Bounds on the spin states of a triangle of two-orbital ions with six electrons

The cluster has six orbitals and six electrons, with model parameters in eV:
- ions A, B and C: orbitals a and b at ε = 0, with b raised by 0.5; U = 2, J = 0.3
Each atom has Σ εᵢnᵢ + U Σ nᵢ↑nᵢ↓, plus Kanamori's (U − 5J/2)nᵢnⱼ − 2J Sᵢ·Sⱼ + J(c†ᵢ↑c†ᵢ↓cⱼ↓cⱼ↑ + h.c.) for each pair of its orbitals. The hopping −t Σσ (c†ᵢσ cⱼσ + h.c.) has t = 1 for A(a)–B(a), B(a)–C(a) and A(a)–C(a).

E(S) is this finite model's lowest energy with total spin S, measured from 4.8 eV, the rounded minimum without hopping. Which spin is lowest, and how much of the Hilbert space does a proof need?

Bounds are rounded outwards (lower ones down, upper ones up, after a tiny safety margin that can shift even round values). Differences and percentages come from the printed numbers.

Write n(s) for an atom with n electrons and spin s. The atomic multiplets used below are
- A, B and C: 1(1/2) at 0.5; 2(1) at 1.6; 2(0) at 2.2; 3(1/2) at 5

Sort the states of spin S into classes by the multiplet on each atom, merging classes that differ by a symmetry of the bond pattern. If a state's parts have lengths xₖ, then ⟨H⟩ ≥ Σ fₖxₖ² − 2Σ τₖₗxₖxₗ, where fₖ is class k's atomic energy and τₖₗ, for l < k, is the norm of the hopping between two classes. So this comparison matrix's lowest eigenvalue bounds E(S) from below. H also conserves the parity of the electron count in each of {A(a), B(a), C(a)}, A(b), B(b) and C(b), so each parity sector can have its own matrix, and E(S) is at least the least of their bounds. Numerically a lowest state lies in (odd, odd, odd, odd) for S = 0 and 3. There the matrix has five classes for S = 0 and one class for S = 3. Hopping within a class lowers f by the amount shown.

class | A B C | f | τ to earlier rows, S = 0 | τ to earlier rows, S = 3 | x² at the bound, S = 0 | true weight
1 | 2(1) 2(1) 2(1) | 0 | – | – | 0.226 | 0.630
2 | 2(1) 2(1) 2(0) | 0.6 | – | no such state | 0.226 | <10⁻⁵
3 | 2(0) 2(0) 2(0) | 1.8 | – | no such state | 0.021 | <10⁻⁵
4 | 3(1/2) 2(1) 1(1/2) | 2.3 | 2.45 to 1, 1.73 to 2, 0.866 within | no such state | 0.357 | 0.325
5 | 3(1/2) 2(0) 1(1/2) | 2.9 | 1.73 to 2, 1.73 to 3, 1.73 to 4, 0.866 within | no such state | 0.170 | 0.045

With their entries unrounded, the matrices' lowest eigenvalues are at least −3.084 and −0.001. Next, keep all states below a cut in f. Alone they give an upper bound. Keeping their coupling to the rest, whose own block is replaced by floors from its comparison matrix, gives a lower bound. For S = 0 the cuts keep 8 and 90 of 175 states. The last row is a verified diagonalization, and the others took 0.6 s in all.

method | E(0) | E(1) | E(2) | E(3)
classes by charge alone | ≥ −3.248 | ≥ −3.131 | ≥ −2.182 | ≥ −0.001
classes by multiplet | ≥ −3.084 | ≥ −3.301 | ≥ −2.040 | ≥ −0.001
classes by multiplet and parity | ≥ −3.084 | ≥ −3.301 | ≥ −2.040 | ≥ −0.001
cut at 1 eV | [−3.084, 0.001] | [−3.301, 0.001] | [−2.040, 0.001] | [−0.001, 0.001]
cut at 3 eV | [−1.758, −1.757] | [−1.714, −1.713] | [−1.637, −1.636] | [−0.001, 0.001]
all states | [−1.7577, −1.7576] | [−1.7135, −1.7134] | [−1.6366, −1.6365] | [−0.0001, 0.0001]

For S = 0 the multiplet bound in the sector shown misses the last row's upper end by 1.3264 eV, or 75% of |E(0)|, which measures the gain from hopping. Making the true state's couplings between classes all negative changes nothing, so the slack comes from its parts not attaining the norms and floors. Finer classes needn't help: for S = 1, splitting the charge classes by multiplet lowers the bound. The ground state is a singlet, and the triplet is 44.1 to 44.3 meV higher. Given its upper bound, the rows down to the cut at 3 eV already exclude the other spins shown. Comparing the bounds by multiplet and parity with each other would wrongly favour S = 1.

With every hopping scaled, the bound by multiplet and parity and a numerical eigenvector give these brackets.

factor | E(0) | E(1) | E(2) | E(3) | width/|E(0)|
0.25 | [−0.201, −0.156] | [−0.193, −0.136] | [−0.110, −0.091] | [−0.00001, 0.00001] | 29%
0.5 | [−0.932, −0.566] | [−0.999, −0.523] | [−0.558, −0.432] | [−0.00001, 0.00001] | 65%
1.5 | [−5.412, −3.130] | [−5.745, −3.095] | [−3.696, −3.039] | [−0.00001, 0.00001] | 73%
2 | [−7.779, −4.999] | [−8.220, −4.989] | [−5.393, −4.493] | [−0.00001, 0.00001] | 56%